Raising a lower bound with many small moment matrices: 6 electrons in 6 orbitals of oxirene with its C2–H5 bond stretched to 1.20 Å

Oxirene (C₂H₂O, SMILES C1=CO1, with its heavy atoms numbered from the left), with its C2–H5 bond stretched from 1.06 to 1.20 Å. It lies in the xy plane. Bond lengths in Å: C1–C2 1.27; C2–O 1.47; C1–O 1.46. We keep 6 electrons in 6 localized RHF/def2-SVP orbitals, and freeze the other 16. Filled in the mean field: 1 = σ(C2–H5), 2 = sp(C1) − sp(C2) − p(O), 3 = πz(C1–C2). Empty: 4 = σ*(C2–H5), 5 = πz*(C1–C2), 6 = σ*(C2–O).

Let a_p and b_p remove an up and a down electron from orbital p, and E_pq = a_p†a_q + b_p†b_q. Then H = Σ h_pq E_pq + ½ Σ (pq|rs) (E_pq E_rs − δ_qr E_ps) is defined by these rounded integrals, with h_pq = h_qp and (pq|rs) = (qp|rs) = (rs|pq). Any others are set to zero. That can drop small repulsion integrals, apart from their mean field, which we add to h. With that and the rounding, this H is only a model of the active space. Energies are in millihartree.
h11 = −2674, h22 = −2462, h33 = −2313, h44 = −1871, h55 = −2060, h66 = −2149, h12 = 94, h14 = −287, h16 = −50, h24 = 12, h26 = 130, h35 = 221, h46 = −50
(11|11) = 668, (11|22) = 293, (11|33) = 362, (11|44) = 626, (11|55) = 394, (11|66) = 425, (22|22) = 625, (22|33) = 350, (22|44) = 288, (22|55) = 359, (22|66) = 542, (33|33) = 477, (33|44) = 349, (33|55) = 480, (33|66) = 416, (44|44) = 645, (44|55) = 378, (44|66) = 415, (55|55) = 508, (55|66) = 432, (66|66) = 643
(12|12) = 8, (13|13) = 19, (14|14) = 156, (15|15) = 32, (16|16) = 29, (24|24) = 12, (25|25) = 9, (26|26) = 83, (34|34) = 12, (35|35) = 142, (36|36) = 15, (45|45) = 21, (46|46) = 23, (56|56) = 19
(11|12) = 11, (11|14) = 27, (11|16) = −18, (11|24) = −32, (11|26) = −67, (11|35) = −122, (11|46) = −9, (22|12) = −19, (22|14) = 54, (22|16) = 34, (22|24) = 36, (22|26) = 77, (22|46) = 16, (33|12) = −9, (33|14) = 83, (33|26) = −43, (33|46) = −17, (44|12) = 13, (44|14) = −11, (44|16) = −16, (44|24) = −34, (44|26) = −63, (44|35) = −115, (44|46) = −10, (55|12) = −10, (55|14) = 95, (55|26) = −51, (55|46) = −14, (66|12) = −19, (66|14) = 109, (66|16) = 25, (66|24) = 14, (66|35) = −85
(12|14) = −16, (12|16) = −13, (12|46) = −8, (13|15) = −24, (13|34) = 13, (13|45) = −17, (14|24) = 12, (14|26) = −24, (14|35) = −39, (14|46) = −12, (15|34) = −16, (15|36) = −9, (15|45) = 23, (15|56) = 11, (16|46) = 22, (24|26) = 18, (24|35) = 12, (25|56) = −10, (26|35) = 28, (34|45) = −15, (36|56) = −16, (45|56) = 8

E₀ is the lowest energy of this finite-basis H for 6 electrons with total spin 0. ⟨H⟩ is linear in the moments γ_pq = ⟨E_pq⟩ and Γ(pq|rs) = ⟨E_pq E_rs⟩ − δ_qr γ_ps, the spin-free one- and two-electron reduced density matrices (RDMs). As H is real, we can take the state to be real, with γ_pq = γ_qp and Γ(pq|rs) = Γ(rs|pq) = Γ(qp|sr). Minimizing ⟨H⟩ over all values of the moments that meet a chosen set of necessary conditions is a semidefinite program, and gives a lower bound (the variational 2-RDM method, or bootstrap).

Our operators are the excitations E_pq, the triplet excitations M_pq = √6 b_p†a_q, the singlet pairs S_pq = b_q a_p + b_p a_q, the triplet pairs T_pq = √6 a_q a_p, the hole pairs S† and T†, and c_p = √2 a_p and c†. The square roots only clear fractions. Averaging a state over all directions of its spin leaves γ and Γ unchanged, so we always do so, for trial states too. Then γ and Γ determine the averages of our operators' products. Normal ordering gives
⟨M_pq†M_rs⟩ = 3δ_pr γ_qs − Γ(qp|rs) − 2Γ(qs|rp)
⟨S_pq†S_rs⟩ = Γ(pr|qs) + Γ(ps|qr)
For holes, add 2δ_pq w_rs + 2δ_rs w_pq − δ_ps w_rq − δ_rq w_ps to each Γ(pq|rs), where w = δ − γ.

The N-representability conditions that we impose are:
- Sum rules, two for the number of electrons and one for the total spin: Σ γ_pp = 6, Σ_r Γ(pq|rr) = 5γ_pq and Σ_r Γ(pr|rq) = −γ_pq.
- Box bounds: 0 ≤ γ_pp ≤ 2, 0 ≤ Γ(pp|qq) ≤ 4, and any other γ is within ±1 and Γ within ±2.
- ⟨A†A⟩ ≥ 0 for each single operator A above.
- The square O†O has ⟨O†O⟩ ≥ 0 for every real combination O of the operators in a chosen basis, so that their moment matrix ⟨A†B⟩ is positive semidefinite. It has a block for each type of operator, and the constant 1 counts as type E. Complete blocks give the P (S, T), Q (S†, T†) and G (E, M) conditions.

This H is small enough to diagonalize, so we do that first. To make a trial state, we take the main kets of the exact lowest state, and optimize and round their amplitudes. This trial state, which we don't normalize, gives an upper bound. In its kets, pq creates the singlet pair a_p†b_q† + a_q†b_p†, and pp creates a_p†b_p†.
ψ = 200|11 22 33⟩ − 40|11 22 55⟩ − 20|22 33 44⟩ − 13|11 33 66⟩ − 5|13 22 45⟩ − 4|11 26 35⟩ + 4|22 44 55⟩ − 3|11 33 46⟩ + 3|12 33 44⟩ − 3|22 33 55⟩ − 2|11 24 35⟩ − 2|11 26 33⟩ + 2|11 55 66⟩ + 2|14 26 33⟩ + 2|15 22 36⟩ − 2|22 33 66⟩ − |11 33 44⟩ − |11 35 66⟩ − |14 26 55⟩ + |33 44 66⟩
Its energy is U ≈ −9219.949, and its correlation energy, counted from its first ket, is 58. The orbitals hold 1.98, 1.99, 1.92, 0.02, 0.08 and 0.01 electrons. By the gap we mean U minus the lower bound, and by a gain or loss a rise or fall of the lower bound. We also solve with complete blocks beforehand, and use that bound and E₀ to judge our progress and decide when to stop.

We start with these operators in the basis:
Complete blocks: E, T†
The bound is then −9278.2.

Small matrices are cheaper than large ones, so instead of enlarging that basis we now choose small sets of operators of one type, and require each set's own moment matrix to be positive semidefinite. Sets may overlap. A step can start a new set, extend one, or merge two, and its cost is the number of new entries below the diagonal. At each step we look for moves that would rule out the current minimizer, and shortlist them by cheap estimates that use ψ. We try each candidate by solving again, and keep the one that gains most for its cost. Those that we show or work through are picked afterwards: the best of each sort of move, and a random sample of the others. Choices are made before rounding, and ties or very near ties are broken arbitrarily. Gains, losses and computed bounds follow from the rounded gaps, so a very small gain or loss shows as zero. Moments, matrix entries, weights and other diagnostics are each rounded from unrounded values, so they can disagree in the last digits, or show as zero when small. Numbers are computed in floating point unless they are called proved. Proved bounds are rounded outwards, and the windows between them come from the printed numbers, as do percentages. By the minimizer we mean the optimal moments, taken near their analytic centre if they aren't unique.

Steps 1 to 11, showing only what we keep:
step | gap | choice | cost | gain
1 | 58.3 | start {M35, M53} | 1 | 13.5
2 | 44.8 | start {M14, M41} | 1 | 12.9
3 | 31.9 | start {M26, M62} | 1 | 6.4
4 | 25.51 | start {S11, S44, S66} | 3 | 1.55
5 | 23.96 | start {S11†, S44†, S55†} | 3 | 1.72
6 | 22.24 | merge {M35, M53} and {M14, M41} | 4 | 2.53
7 | 19.71 | add S33 to {S11, S44, S66} | 3 | 1.46
8 | 18.25 | add S22† to {S11†, S44†, S55†} | 3 | 1.27
9 | 16.98 | start {M11, M44} | 1 | 0.38
10 | 16.60 | add S66† to {S11†, S22†, S44†, S55†} | 4 | 1.44
11 | 15.16 | add M42 to {M26, M62} | 2 | 0.61

The dual solution is a certificate: it writes ⟨H⟩ as the bound plus nonnegative terms, such as weighted squares. A term's slack is its value in ψ, so the slacks add up to the gap and show where the bound, or ψ, falls short. In a tight certificate, an operator's square can therefore have a large weight only if the operator nearly annihilates ψ. A certificate's split into squares isn't unique, so squares that we quote in different places can come from different splits.

Step 12. The gap is 14.55. We try 21 candidates, and show 6.
Terms with most slack, taking at most one from each block: the square of E15 − 0.75 E36 + 0.53 E56 + 0.4 E54 + … with weight 43 has 2.5; the square of S11† + 0.37 S22† + 0.12 S44† + 0.07 S55† + … with weight 74 has 1.2.
The off-diagonal moments that lower the minimizer's energy most, relative to ψ, are Γ(14|14) = −0.230 (−0.197 in ψ; coefficient 156 in ⟨H⟩, counting every term with this moment), Γ(26|26) = −0.18 (−0.13 in ψ; coefficient 83 in ⟨H⟩), Γ(35|35) = −0.410 (−0.382 in ψ; coefficient 142 in ⟨H⟩) and Γ(22|26) = −0.037 (−0.019 in ψ; coefficient 154 in ⟨H⟩).
The minimizer has Γ(36|36) = −0.16 (0.00 in ψ; coefficient 15 in ⟨H⟩), Γ(33|33) = 1.89, Γ(35|35) = −0.41, Γ(55|55) = 0.095, Γ(56|56) = −0.003 and Γ(66|66) = 0.017. For O = S66 + 0.9 S55 + 0.3 S33,
⟨O†O⟩ = 2Γ(66|66) + 1.62Γ(55|55) + 0.18Γ(33|33) + 3.6Γ(56|56) + 1.2Γ(36|36) + 1.08Γ(35|35) = 0.034 + 0.154 + 0.340 − 0.011 − 0.192 − 0.443 = −0.118, against 0.074 in ψ.
candidate | a violated O | ⟨O†O⟩ | in ψ | cost | gain
add S55 to {S11, S33, S44, S66} | S66 + 0.9 S55 + 0.3 S33 | −0.12 | 0.074 | 4 | 0.96
start {M15, M36, M63} | M36 − 0.6 M15 − 0.1 M63 | −0.074 | 0.063 | 3 | 0.13
start {M21, M22} | M22 + 0.6 M21 | −0.043 | 0.022 | 1 | 0.10
start {M21, M22, M26} | M22 + 0.6 M21 − 0.4 M26 | −0.066 | 0.022 | 3 | 0.29
start {S16, S35} | S35 + 0.9 S16 | −0.020 | 0.014 | 1 | 0.17
start {S45, S56} | S45 + S56 | −0.055 | 0.010 | 1 | 0.05
We add S55 to {S11, S33, S44, S66}.

Step 13. The gap is 13.59. We try 20 candidates, and show 7.
Slack in each block or other part of the certificate, leaving out any that rounds to zero: single operators 0.1, E 10.4, M 1.2, S 0.6, S† 0.9, T† 0.4.
The minimizer has Γ(22|33) = 3.77 (3.82 in ψ) and Γ(12|33) = −0.027 (−0.005 in ψ; coefficient −18 in ⟨H⟩). For A = S23† and B = S13†,
⟨A†A⟩ = 2 − γ22 − γ33 + Γ(22|33) + Γ(23|32) = 0
⟨A†B⟩ = −γ12 + Γ(12|33) + Γ(13|32) = −0.026, ⟨B†B⟩ = 2 − γ11 − γ33 + Γ(11|33) + Γ(13|31) = 0.006
So O = A + 0.9B has ⟨O†O⟩ = −0.042, against 0.0036 in ψ.
candidate | a violated O | ⟨O†O⟩ | in ψ | cost | gain
add S33† to {S11†, S22†, S44†, S55†, S66†} | S33† + 0.8 S22† + 0.3 S55† | −0.15 | 0.051 | 5 | 0.96
start {M16, M35, M53} | M16 − M35 + 0.3 M53 | −0.10 | 0.055 | 3 | 0.29
start {S35, S66} | S35 − 0.8 S66 | −0.054 | 0.017 | 1 | 0.18
start {S45, S56} | S45 + S56 | −0.045 | 0.010 | 1 | 0.04
start {S12†, S22†} | S12† − 0.6 S22† | −0.028 | 0.0081 | 1 | 0.09
start {S13†, S23†} | S23† + 0.9 S13† | −0.042 | 0.0036 | 1 | 0.01
start {S33†, S55†} | S33† + 0.2 S55† | −0.015 | 0.0004 | 1 | 0.18
We add S33† to {S11†, S22†, S44†, S55†, S66†}.

Step 14. The gap is 12.63. We try 19 candidates, and show 5.
The minimizer has Γ(11|55) = 0.176 (0.158 in ψ) and Γ(55|55) = 0.090 (0.077 in ψ). For A = M11, B = M55 and C = M64,
⟨A†A⟩ = 3γ11 − 3Γ(11|11) = 0.006
⟨A†B⟩ = −Γ(11|55) − 2Γ(15|51) = −0.026, ⟨B†B⟩ = 3γ55 − 3Γ(55|55) = 0.021
⟨A†C⟩ = −Γ(11|46) − 2Γ(14|61) = 0.015, ⟨B†C⟩ = −2Γ(45|56) − Γ(46|55) = 0.035, ⟨C†C⟩ = 3γ44 − 2Γ(44|66) − Γ(46|64) = 0.09
So O = A + 0.9B − 0.4C has ⟨O†O⟩ = −0.047, against 0.032 in ψ.
candidate | a violated O | ⟨O†O⟩ | in ψ | cost | gain
add M16 to {M14, M35, M41, M53} | M16 − 0.9 M35 + 0.3 M53 | −0.10 | 0.077 | 4 | 0.51
start {M11, M55, M64} | M11 + 0.9 M55 − 0.4 M64 | −0.047 | 0.032 | 3 | 0.02
start {M16, M35, M53} | M16 − 0.9 M35 + 0.3 M53 | −0.10 | 0.077 | 3 | 0.41
start {M34, M36} | M34 + 0.9 M36 | −0.035 | 0.011 | 1 | 0.00
start {S45, S56} | S45 + 0.9 S56 | −0.040 | 0.0091 | 1 | 0.02
We start {M16, M35, M53}.

Step 15. The gap is 12.22. We try 19 candidates, and show 7.
candidate | a violated O | ⟨O†O⟩ | in ψ | cost | gain
add M55 to {M26, M42, M62} | M26 + 0.9 M55 − 0.1 M62 | −0.038 | 0.021 | 3 | 0.20
add S22 to {S11, S33, S44, S55, S66} | S55 + S66 + 0.25 S33 + 0.1 S22 | −0.034 | 0.018 | 5 | 0.51
start {S14, S35, S66} | S35 − 0.8 S66 − 0.5 S14 | −0.061 | 0.017 | 3 | 0.31
start {S22, S35, S66} | S35 − S66 − 0.1 S22 | −0.073 | 0.011 | 3 | 0.16
start {S35, S66} | S35 − 0.7 S66 | −0.039 | 0.014 | 1 | 0.11
start {S45, S56} | S45 + 0.8 S56 | −0.025 | 0.0087 | 1 | 0.01
start {S11†, S35†, S44†} | S35† − 0.9 S11† − 0.1 S44† | −0.054 | 0.0067 | 3 | 0.16
We start {S35, S66}.

Step 16. The gap is 12.11. We try 21 candidates, and show 6.
The minimizer has Γ(12|22) = 0.009 (−0.003 in ψ; coefficient −38 in ⟨H⟩) and Γ(11|22) = 3.900 (3.929 in ψ). For A = S12†, B = S22† and C = S46†,
⟨A†A⟩ = 2 − γ11 − γ22 + Γ(11|22) + Γ(12|21) = 0.000
⟨A†B⟩ = −2γ12 + 2Γ(12|22) = 0.029, ⟨B†B⟩ = 4 − 4γ22 + 2Γ(22|22) = 0.036
⟨A†C⟩ = Γ(14|26) + Γ(16|24) = 0.05, ⟨B†C⟩ = 2Γ(24|26) = −0.14, ⟨C†C⟩ = 2 − γ44 − γ66 + Γ(44|66) + Γ(46|64) = 1.95
So O = A − 0.7B − 0.1C has ⟨O†O⟩ = −0.033, against 0.018 in ψ.
candidate | a violated O | ⟨O†O⟩ | in ψ | cost | gain
add M24 to {M26, M42, M62} | M24 + 0.9 M26 − 0.1 M62 | −0.031 | 0.0093 | 3 | 0.22
add S14 to {S35, S66} | S14 − S35 + 0.6 S66 | −0.031 | 0.014 | 2 | 0.20
start {S35, S46} | S46 + 0.8 S35 | −0.022 | 0.0047 | 1 | 0.03
start {S12†, S22†, S46†} | S12† − 0.7 S22† − 0.1 S46† | −0.033 | 0.018 | 3 | 0.11
start {S12†, S22†, S66†} | S12† − 0.9 S22† − 0.1 S66† | −0.044 | 0.010 | 3 | 0.11
start {T16, T26} | T26 + 0.4 T16 | −0.0073 | 0.0060 | 1 | 0.12
We start {T16, T26}.

Step 17. The gap is 11.99. We try 21 candidates, and show 6.
candidate | a violated O | ⟨O†O⟩ | in ψ | cost | gain
merge {M14, M35, M41, M53} and {M16, M35, M53} | M14 − 0.8 M16 − 0.1 M41 | −0.026 | 0.0053 | 2 | 0.14
add S22 to {S11, S33, S44, S55, S66} | S55 + S66 + 0.25 S33 + 0.1 S22 | −0.030 | 0.018 | 5 | 0.49
add S14 to {S35, S66} | S14 − S35 + 0.6 S66 | −0.032 | 0.014 | 2 | 0.22
start {M26, M55} | M55 + 0.7 M26 | −0.026 | 0.027 | 1 | 0.04
start {S23, S45, S56} | S45 + 0.8 S56 + 0.1 S23 | −0.043 | 0.018 | 3 | 0.02
start {S11†, S35†, S44†} | S35† − 0.9 S11† − 0.1 S44† | −0.053 | 0.0067 | 3 | 0.16
We add S14 to {S35, S66}.

Step 18. The gap is 11.77. We try 20 candidates, and show 4.
candidate | a violated O | ⟨O†O⟩ | in ψ | cost | gain
add M33 to {M26, M42, M62} | M26 − M33 − 0.1 M62 | −0.049 | 0.023 | 3 | 0.18
add M55 to {M26, M42, M62} | M26 + 0.9 M55 − 0.1 M62 | −0.057 | 0.021 | 3 | 0.31
add S22 to {S11, S33, S44, S55, S66} | S66 + 0.9 S44 + 0.15 S11 + 0.1 S22 | −0.027 | 0.016 | 5 | 0.55
start {M26, M55} | M55 + 0.7 M26 | −0.028 | 0.027 | 1 | 0.06
We add S22 to {S11, S33, S44, S55, S66}.

Step 19. The gap is 11.22. We try 21 candidates, and show 7.
The minimizer has Γ(34|56) = −0.012 (0.000 in ψ; coefficient 0 in ⟨H⟩), Γ(46|64) = −0.009 (0.000 in ψ; coefficient 23 in ⟨H⟩), Γ(33|55) = 0.005, Γ(35|53) = 0.003, Γ(36|54) = −0.003 and Γ(44|66) = 0.009. For O = S46 + 0.8 S35,
⟨O†O⟩ = [Γ(44|66) + Γ(46|64)] + 0.64[Γ(33|55) + Γ(35|53)] + 1.6[Γ(34|56) + Γ(36|54)] = 0.000 + 0.005 − 0.024 = −0.019, against 0.0047 in ψ.
candidate | a violated O | ⟨O†O⟩ | in ψ | cost | gain
add M55 to {M26, M42, M62} | M55 + 0.7 M26 | −0.034 | 0.027 | 3 | 0.33
add S35† to {S11†, S22†, S33†, S44†, S55†, S66†} | S11† − S35† + 0.1 S44† | −0.057 | 0.0066 | 6 | 0.26
start {M26, M55} | M55 + 0.7 M26 | −0.034 | 0.027 | 1 | 0.10
start {M34, M36} | M34 + 0.9 M36 | −0.065 | 0.011 | 1 | 0.02
start {M54, M56, M65} | M56 − 0.7 M54 + 0.3 M65 | −0.065 | 0.074 | 3 | 0.09
start {S35, S46} | S46 + 0.8 S35 | −0.019 | 0.0047 | 1 | 0.03
start {S11†, S35†, S44†} | S11† − S35† + 0.1 S44† | −0.057 | 0.0066 | 3 | 0.16
We add M55 to {M26, M42, M62}.

Step 20. The gap is 10.89. We try 21 candidates, and show 6.
Terms with most slack: the square of E26 + 0.82 E35 − 0.68 E11 − 0.64 E44 + … with weight 123 has 1.5; the square of S11† + 0.39 S22† + 0.3 S33† + 0.11 S44† + … with weight 52 has 0.6; the square of M11 + 0.58 M44 with weight 42 has 0.5.
Off the diagonal, the energy is lowered most by Γ(14|14) = −0.224 (−0.197 in ψ; coefficient 156 in ⟨H⟩), Γ(35|35) = −0.406 (−0.382 in ψ; coefficient 142 in ⟨H⟩), Γ(22|24) = −0.04 (0.00 in ψ; coefficient 72 in ⟨H⟩) and Γ(26|26) = −0.156 (−0.127 in ψ; coefficient 83 in ⟨H⟩).
The minimizer has Γ(22|33) = 3.78 (3.82 in ψ). For A = S23† and B = S25†,
⟨A†A⟩ = 2 − γ22 − γ33 + Γ(22|33) + Γ(23|32) = 0
⟨A†B⟩ = −γ35 + Γ(22|35) + Γ(23|52) = −0.013, ⟨B†B⟩ = 2 − γ22 − γ55 + Γ(22|55) + Γ(25|52) = 0.019
So O = A + 0.5B has ⟨O†O⟩ = −0.0083, against 0.0031 in ψ.
candidate | a violated O | ⟨O†O⟩ | in ψ | cost | gain
add M24 to {M26, M42, M55, M62} | M24 + 0.8 M26 − 0.1 M62 | −0.038 | 0.011 | 4 | 0.26
add S14 to {S11, S22, S33, S44, S55, S66} | S14 − S55 − 0.2 S33 | −0.030 | 0.0046 | 6 | 0.26
add S46† to {S11†, S22†, S33†, S44†, S55†, S66†} | S22† − 0.2 S33† + 0.1 S46† + 0.07 S66† | −0.012 | 0.017 | 6 | 0.37
start {S35, S46} | S46 + 0.8 S35 | −0.023 | 0.0047 | 1 | 0.04
start {S11†, S35†, S44†} | S11† − S35† + 0.1 S44† | −0.059 | 0.0066 | 3 | 0.18
start {S23†, S25†} | S23† + 0.5 S25† | −0.0083 | 0.0031 | 1 | 0.06
We add M24 to {M26, M42, M55, M62}.

Step 21. The gap is 10.63. We try 19 candidates, and show 7.
candidate | a violated O | ⟨O†O⟩ | in ψ | cost | gain
merge {M14, M35, M41, M53} and {M16, M35, M53} | M14 − 0.8 M16 − 0.1 M41 | −0.031 | 0.0053 | 2 | 0.14
add M42 to {M14, M35, M41, M53} | M14 + 0.1 M35 − 0.1 M41 − 0.04 M42 | −0.0088 | 0.0044 | 4 | 0.26
add M61 to {M16, M35, M53} | M16 − M35 + 0.24 M53 − 0.1 M61 | −0.023 | 0.050 | 3 | 0.15
start {S35, S44, S46} | S46 + 0.9 S35 − 0.6 S44 | −0.059 | 0.021 | 3 | 0.14
start {S11†, S35†} | S35† − 0.5 S11† | −0.020 | 0.015 | 1 | 0.08
start {S11†, S35†, S44†} | S11† − S35† + 0.1 S44† | −0.071 | 0.0066 | 3 | 0.22
start {S23†, S25†} | S23† + 0.5 S25† | −0.0089 | 0.0031 | 1 | 0.05
We start {S11†, S35†}.

Step 22. The gap is 10.55. We try 19 candidates, and show 8.
candidate | a violated O | ⟨O†O⟩ | in ψ | cost | gain
merge {M14, M35, M41, M53} and {M16, M35, M53} | M14 − 0.8 M16 − 0.1 M41 | −0.029 | 0.0053 | 2 | 0.14
add M42 to {M14, M35, M41, M53} | M14 + 0.2 M35 − 0.1 M41 − 0.04 M42 | −0.010 | 0.0058 | 4 | 0.26
add S44† to {S11†, S35†} | S35† − 0.9 S11† − 0.1 S44† | −0.028 | 0.0067 | 2 | 0.14
start {M34, M36, M52} | M34 + 0.9 M36 − 0.1 M52 | −0.077 | 0.037 | 3 | 0.04
start {M54, M56, M65} | M56 − 0.8 M54 + 0.3 M65 | −0.070 | 0.082 | 3 | 0.11
start {S13, S45} | S45 − 0.07 S13 | −0.0084 | 0.0016 | 1 | 0.01
start {S45, S56} | S45 + 0.9 S56 | −0.048 | 0.0091 | 1 | 0.05
start {S23†, S25†} | S23† + 0.4 S25† | −0.0070 | 0.0023 | 1 | 0.04
We add S44† to {S11†, S35†}.

Step 23. The gap is 10.41. We try 18 candidates, and show 8.
The minimizer has Γ(11|22) = 3.903 (3.929 in ψ) and Γ(14|24) = −0.08 (−0.03 in ψ; coefficient 24 in ⟨H⟩). For A = S12† and B = S44†,
⟨A†A⟩ = 2 − γ11 − γ22 + Γ(11|22) + Γ(12|21) = 0.0011
⟨A†B⟩ = 2Γ(14|24) = −0.16, ⟨B†B⟩ = 4 − 4γ44 + 2Γ(44|44) = 3.92
So O = A + 0.04B has ⟨O†O⟩ = −0.0054, against 0.0029 in ψ.
candidate | a violated O | ⟨O†O⟩ | in ψ | cost | gain
merge {M14, M35, M41, M53} and {M16, M35, M53} | M14 − 0.8 M16 − 0.1 M41 | −0.028 | 0.0053 | 2 | 0.14
add M42 to {M14, M35, M41, M53} | M14 + 0.2 M35 − 0.1 M41 − 0.04 M42 | −0.010 | 0.0058 | 4 | 0.27
add M61 to {M16, M35, M53} | M16 − 0.9 M35 + 0.2 M53 − 0.07 M61 | −0.025 | 0.021 | 3 | 0.17
start {M34, M36} | M34 + 0.9 M36 | −0.072 | 0.011 | 1 | 0.04
start {S34, S36} | S36 − 0.8 S34 | −0.025 | 0.020 | 1 | 0.07
start {S35, S44, S46} | S46 + 0.8 S35 − 0.5 S44 | −0.042 | 0.015 | 3 | 0.11
start {S45, S56} | S45 + 0.9 S56 | −0.047 | 0.0091 | 1 | 0.06
start {S12†, S44†} | S12† + 0.04 S44† | −0.0054 | 0.0029 | 1 | 0.03
We merge {M14, M35, M41, M53} and {M16, M35, M53}.

Steps 24 to 29, showing only what we keep:
step | gap | choice | cost | gain
24 | 10.27 | start {S34, S36} | 1 | 0.10
25 | 10.17 | add M42 to {M14, M16, M35, M41, M53} | 5 | 0.36
26 | 9.81 | start {S23†, S25†} | 1 | 0.07
27 | 9.74 | add S46† to {S11†, S22†, S33†, S44†, S55†, S66†} | 6 | 0.36
28 | 9.38 | add S26 to {S14, S35, S66} | 3 | 0.17
29 | 9.21 | add M26 to {M14, M16, M35, M41, M42, M53} | 6 | 0.31

We stop here to keep the program small. We end with 10 sets and 80 entries, for which the bound is −9228.85 and the gap is 8.90:
set | loss if removed
M11, M44 | 0.33
M24, M26, M42, M55, M62 | 0.55
M14, M16, M26, M35, M41, M42, M53 | 5.64
S11, S22, S33, S44, S55, S66 | 2.61
S34, S36 | 0.24
S14, S26, S35, S66 | 0.82
S11†, S35†, S44† | 0.17
S23†, S25† | 0.11
S11†, S22†, S33†, S44†, S46†, S55†, S66† | 2.91
T16, T26 | 0.25
Merging all the sets of each type would take 167 entries and leave a gap of 8.18.

Completing every block, which gives all of P, Q and G, would leave a gap of 6.00. Adding the T1 and T2 conditions as well, ⟨O†O + OO†⟩ ≥ 0 for every cubic O, would leave 1.000.

The sum-of-squares certificate for the conditions that we chose, rounded to rational numbers and verified in exact arithmetic, proves E₀ ≥ −9228.86. These are some of its main squares:
weight | operator | slack
351 | E14 − 0.34 E44 − 0.25 E11 + 0.89 + … | 0.7
230 | E26 − 0.38 E44 − 0.38 E11 + 0.9 + … | 0.6
190 | E35 + 0.46 E55 + 0.45 E33 − 1.07 + … | 0.6
156 | E44 + 0.98 E11 − 0.37 E46 − 1.96 + … | 0.5
59 | M14 − 0.2 M35 − 0.12 M41 − 0.12 M26 + … | 0.2
19 | S33† + 0.21 S55† + … | 0.1
The sum E11 + E44 counts the electrons in σ(C2–H5) and σ*(C2–H5) together, and that number fluctuates much less than its parts: its variance is 0.0029 in ψ, against 0.044 for E44 alone.
Since E26 takes an electron from the nearly empty σ*(C2–O), it nearly annihilates ψ, and its square averages to only 0.013 there.
The sum E33 + E55 counts the electrons in πz(C1–C2) and πz*(C1–C2) together, and that number fluctuates much less than its parts: its variance is 0.0008 in ψ, against 0.15 for E55 alone.

With the trial state, we have proved −9228.86 ≤ E₀ ≤ −9219.94, a window of 8.92, or 15% of ψ's correlation energy. Our earlier diagonalization gave E₀ ≈ −9220.86, so the lower bound is off by 8.00 and the upper by 0.92.